One electron on the bare nuclei of C₂H₅NO₂ (SMILES COC(N)=O)

The 10 nuclei of C₂H₅NO₂ are fixed by this idealized Z-matrix, in bohr and degrees:
C1
O2 C1 2.7
C3 O2 2.55 C1 114
N4 C3 2.55 O2 110 C1 180
O5 C3 2.3 O2 127 C1 0
H6 C1 2.05 O2 111 C3 60
H7 C1 2.05 O2 111 C3 −60
H8 C1 2.05 O2 108 C3 180
H9 N4 1.9 C3 120 O2 0
H10 N4 1.9 C3 119 O2 180
One nonrelativistic electron in ℝ³ has H = −½Δ − Σ Zᵢ/rᵢ in atomic units. We enclose the deepest levels of this ion, C₂H₅NO₂³⁹⁺.

Bounds are rounded outwards (lower ones down, upper ones up). Percentages come from the printed numbers.

Near a nucleus Z, the other 9 attract by Φ + U₁ + U₂ + …, where the multipole Uₗ has the angular mean square (Mₗrˡ)²/(2l+1), so M₁ is the field. Its 1s level should be near e = −Z²/2 − Φ. Distances are shown rounded, but all sums use them unrounded.
C1: Φ = 8/2.7 + 6/4.40 + 7/6.64 + 8/5.07 + 3×1/2.05 + 1/7.13 + 1/8.22 ≈ 8.683, so e ≈ −26.683. The fields, 1.1 from O2, 0.31 from O5, 0.31 from C3, 0.24 from H6 and 5 more, combine to M₁ = 1.54; M₂ = 0.374 and M₃ = 0.247.
O2: Φ = 6/2.7 + 6/2.55 + 7/4.18 + 8/4.34 + 2×1/3.93 + 1/3.86 + 1/4.44 + 1/5.94 ≈ 9.255, so e ≈ −41.255. The fields, 0.92 from C3, 0.82 from C1, 0.42 from O5, 0.40 from N4 and 5 more, combine to M₁ = 1.51; M₂ = 0.552 and M₃ = 0.225.
C3: Φ = 6/4.40 + 8/2.55 + 7/2.55 + 8/2.3 + 2×1/4.96 + 1/6.12 + 1/3.87 + 1/3.85 ≈ 11.808, so e ≈ −29.808. The fields, 1.5 from O5, 1.2 from O2, 1.1 from N4, 0.31 from C1 and 5 more, combine to M₁ = 0.403; M₂ = 0.872 and M₃ = 0.500.
N4: Φ = 6/6.64 + 8/4.18 + 6/2.55 + 8/4.26 + 2×1/7.31 + 1/8.04 + 2×1/1.9 ≈ 8.499, so e ≈ −32.999. The fields, 0.92 from C3, 0.46 from O2, 0.44 from O5, 0.28 from H9 and 5 more, combine to M₁ = 1.60; M₂ = 0.531 and M₃ = 0.243.
O5: Φ = 6/5.07 + 8/4.34 + 6/2.3 + 7/4.26 + 2×1/5.05 + 1/7.08 + 1/5.95 + 1/4.73 ≈ 8.193, so e ≈ −40.193. The fields, 1.1 from C3, 0.42 from O2, 0.39 from N4, 0.23 from C1 and 5 more, combine to M₁ = 2.06; M₂ = 0.614 and M₃ = 0.226.

Cutting space into disjoint balls and their exterior, with Neumann conditions, lowers every level. For a nucleus alone in a ball of radius d, the slopes of hydrogen's regular s and p solutions at Zd give floors, in units of Z²: O (d = 0.7) has its first two levels above −0.503×64 and −0.181×64; N (d = 0.8) has its first two levels above −0.503×49 and −0.181×49; C (d = 0.8) has its first two levels above −0.509×36 and −0.193×36; H (d = 0.6) has no level under −2.557. In C3's ball the others attract by at most Σ Z/(distance − 0.8) ≈ 6/3.60 + 8/1.75 + 7/1.75 + 8/1.5 + 2×1/4.16 + 1/5.32 + 1/3.07 + 1/3.05, which rounds up to 16.9. The exterior's potential is harmonic, so it is lowest on some ball's surface. For each ball, here are that attraction, the floors under its first two levels, and the floor under the potential on its surface.
ball | others | first | second | surface
C1 | 11.7 | −30.1 | −18.7 | −19.2
O2 | 11.9 | −44.1 | −23.5 | −23.4
C3 | 16.9 | −35.3 | −23.9 | −24.4
N4 | 11.4 | −36.1 | −20.3 | −20.2
O5 | 10.4 | −42.6 | −22.0 | −21.9
H9 (the worst H) | 12.5 | −15.1 | – | −14.2
So at most 5 levels lie under ρ = −24.4, set by C3's surface, and the ground energy is at least −44.1, against −800 for the united atom.

With that count, Temple's lower bound lies about σ²/(−24.4 − e) under the energy of a trial function with variance σ². A plain 1s has σ² ≈ M₁²/Z² + 9M₂²/2Z⁴ + 45M₃²/Z⁶. The factor 1 + Σ Uₗ(1/(lZ²) + r/((l+1)Z)), over l ≤ L, cancels those multipoles and gains about 9M₁²/4Z⁴ + 15M₂²/2Z⁶ + 525M₃²/8Z⁸.
C1: σ² ≈ 1.54²/36 + 0.374²/288 + 0.247²/1037 ≈ 0.066, and with every remainder bounded it is at most 0.067, costing 0.067/2.28 = 0.029. Polarizing gains 0.0041 + 2.2×10⁻⁵ + 2.4×10⁻⁶, and leaves σ² ≤ 0.0011, 0.00027, 0.00019 for L = 1, 2, 3.
O2: σ² ≈ 1.51²/64 + 0.552²/910 + 0.225²/5825 ≈ 0.036, and with every remainder bounded it is at most 0.036, costing 0.036/16.9 = 0.0021. Polarizing gains 0.0013 + 8.7×10⁻⁶ + 2.0×10⁻⁷, and leaves σ² ≤ 0.00038, 2.4×10⁻⁵, 1.3×10⁻⁵ for L = 1, 2, 3.
C3: σ² ≈ 0.403²/36 + 0.872²/288 + 0.500²/1037 ≈ 0.0074, and with every remainder bounded it is at most 0.0077, costing 0.0077/5.41 = 0.0014. Polarizing gains 0.00028 + 0.00012 + 9.8×10⁻⁶, and leaves σ² ≤ 0.0031, 0.00034, 3.8×10⁻⁵ for L = 1, 2, 3.
N4: σ² ≈ 1.60²/49 + 0.531²/534 + 0.243²/2614 ≈ 0.053, and with every remainder bounded it is at most 0.053, costing 0.053/8.60 = 0.0062. Polarizing gains 0.0024 + 1.8×10⁻⁵ + 6.7×10⁻⁷, and leaves σ² ≤ 0.00080, 8.6×10⁻⁵, 5.5×10⁻⁵ for L = 1, 2, 3.
O5: σ² ≈ 2.06²/64 + 0.614²/910 + 0.226²/5825 ≈ 0.067, and with every remainder bounded it is at most 0.067, costing 0.067/15.8 = 0.0042. Polarizing gains 0.0023 + 1.1×10⁻⁵ + 2.0×10⁻⁷, and leaves σ² ≤ 0.00064, 5.8×10⁻⁵, 4.4×10⁻⁵ for L = 1, 2, 3.

Lehmann's method treats the 5 functions together: if (H−λ)(H−ρ) is negative on the span of m of them, m levels lie between λ and ρ. Terms between sites are bounded by Cauchy–Schwarz. This and Ritz's upper bounds take 0.6 s of interval arithmetic. The table has each level's enclosure without polarization, its widths before rounding as L grows, and the best enclosure.
level | near | L=0 | widths at L=1, 2, 3 | best | width/Φ
1 | O2 | [−41.2567, −41.2545] | 2×10⁻⁵, 1×10⁻⁶, 6×10⁻⁷ | [−41.2557926, −41.2557919] | 8×10⁻⁶%
2 | O5 | [−40.1972, −40.1929] | 4×10⁻⁵, 3×10⁻⁶, 2×10⁻⁶ | [−40.195303, −40.195299] | 5×10⁻⁵%
3 | N4 | [−33.0047, −32.9985] | 9×10⁻⁵, 9×10⁻⁶, 6×10⁻⁶ | [−33.000948, −33.000941] | 8×10⁻⁵%
4 | C3 | [−29.8095, −29.8079] | 0.0006, 6×10⁻⁵, 8×10⁻⁶ | [−29.808408, −29.808399] | 8×10⁻⁵%
5 | C1 | [−26.712, −26.682] | 0.0005, 0.0001, 7×10⁻⁵ | [−26.68679, −26.68671] | 0.0009%

The O levels spread over at least 1.06, from O2 up to O5. The C levels spread over at least 3.12, from C3 up to C1. To more digits C1's e is in [−26.6825536, −26.6825535], so level 5 lies between 0.00415 and 0.00424 below it. The balls' −44.1 was 6.9% too low.